The head of the 2 ← 0 band of ²⁶Mg³⁷Cl

For the ²Σ⁺ state of ²⁶Mg³⁷Cl, with electron spin ignored, let ρ = r/(2.215 Å) > 0 be the scaled bond length and z = 1 − 1/ρ. At rotational quantum number J, in cm⁻¹,

H_J = 0.2252(−d²/dρ² + J(J + 1)/ρ²) + V, V = 221200z² − 214000z³ − 131000z⁴ − 379000z⁵ + 5700000z⁶.

The constant B = 0.2252 belongs to the reduced mass 15.258 u. V was fitted to CCSD(T)/def2-TZVPP energies from 1.97 to 2.63 Å (rms error 2 cm⁻¹ about its unrounded minimum) and made to keep a single well outside that range; the rounded numbers define H_J.

Its eigenvalues are E(v, J), v = 0, 1, …. The R branch has lines R(J) = E(2, J + 1) − E(0, J). Find a J at which they stop rising and turn back, and prove it. All claims are about this model, not about experiment.

Bounds, including derived ones, are rounded outwards (lower ones down, upper ones up). Widths come from the rounded bounds, not all of which are printed.

An uncertified grid solution has rotational constants B₀ = 0.224527 and B₂ = 0.221827. With m = J + 1 the lines are then near 881.41 + 0.446354m − 0.0027m², highest at J ≈ 81.7. The centrifugal term −4Dm³, with D = 0.2252²/221200 = 2.29×10⁻⁷, moves this to 78.4, and the grid's own lines peak at J = 78. A proof needs opposite signs for

R(78) − R(77) = E(2, 79) − E(2, 78) − E(0, 78) + E(0, 77),
R(79) − R(78) = E(2, 80) − E(2, 79) − E(0, 79) + E(0, 78).

Upper bounds alone decide neither. Sharp lower bounds up to v = 2 need a rough one on v = 3. Sturm's theorem gives V ≥ 175800z² on z < 1. This Kratzer potential has the exact levels 175800·(1 − g/n²), with g = 175800/0.2252 = 780639.432 and n = v + ½ + √(g + (J + ½)²). Hence E(3, 77) ≥ 2711 (n = 890.430483), E(3, 78) ≥ 2745.2 (n = 890.518422), E(3, 79) ≥ 2779.8 (n = 890.607480) and E(3, 80) ≥ 2814.8 (n = 890.697656).

At J = 79, the 3 functions ρ^(981.5 + k) exp(−970ρ), k = 0, 1, 2, have Ritz values θ = 1632.612, 2066.759, 2497.205, rounded up. The residuals (H − θᵢ)φᵢ of the Ritz vectors have the Gram matrix

G ≈ [34.475, −2.5591, 4.1837; −2.5591, 148.73, −17.916; 4.1837, −17.916, 359.56].

The distances to 2779.8 are d = 1147.2, 713.04, 282.60. Lehmann's lower bounds are the eigenvalues of the matrix form of Temple's formula,

θᵢδᵢⱼ − Gᵢⱼ/√(dᵢdⱼ) ≈ [1632.582, 0.003, −0.007; 0.003, 2066.550, 0.040; −0.007, 0.040, 2495.932],

namely E(0, 79) ≥ 1632.581, E(1, 79) ≥ 2066.549 and E(2, 79) ≥ 2495.931.

The table's first two rows take their upper bounds from ρ^981.5 to ρ^983.5, times exp(−970ρ), and each later row adds one power at either end. Widths of enclosures are relative to 2B = 0.4504, the spacing of lines near the band's origin. Bounds that are not printed are kept to 7 decimals. Lehmann's times leave out optimizing the Kratzer potential and the exponents.

lower bounds | width of E(0, 79) | width of E(2, 79) | R(78) − R(77) | R(79) − R(78) | time
Kratzer | 5400% | 23700% | [−131, 131] | [−131, 131] | 300 ms
Lehmann, 3 functions | 6.9% | 283% | [−1.4, 1.4] | [−1.4, 1.4] | 20 ms
Lehmann, 5 functions | 0.0040% | 280% | [−1.3, 1.3] | [−1.3, 1.3] | 30 ms
Lehmann, 7 functions | 8.9×10⁻⁵% | 0.25% | [0.0038, 0.0062] | [−0.0020, 0.0004] | 30 ms
Lehmann, 9 functions | 2.2×10⁻⁵% | 0.0048% | [0.005004, 0.005045] | [−0.000856, −0.000808] | 40 ms
Lehmann, 11 functions | 2.2×10⁻⁵% | 0.00013% | [0.0050252, 0.0050265] | [−0.0008309, −0.0008296] | 40 ms

Both signs are first decided with 9 functions. The last row gives

J | E(0, J) | E(2, J + 1) | R(J)
77 | [1562.9722050, 1562.9722051] | [2462.3243163, 2462.3243168] | [899.3521112, 899.3521118]
78 | [1597.5630848, 1597.5630849] | [2496.9202219, 2496.9202225] | [899.3571370, 899.3571377]
79 | [1632.5860580, 1632.5860581] | [2531.9423649, 2531.9423654] | [899.3563068, 899.3563074]

So the R branch of ²⁶Mg³⁷Cl turns back at J = 78, about 17.9 cm⁻¹ above the band's origin. The rigid estimate 81.7 is 4 lines too late, and the corrected one, 78.4, names the right line.

Gaps and ratios use the printed bounds unless stated. Intermediate decimals and uncertified values are each rounded from full precision.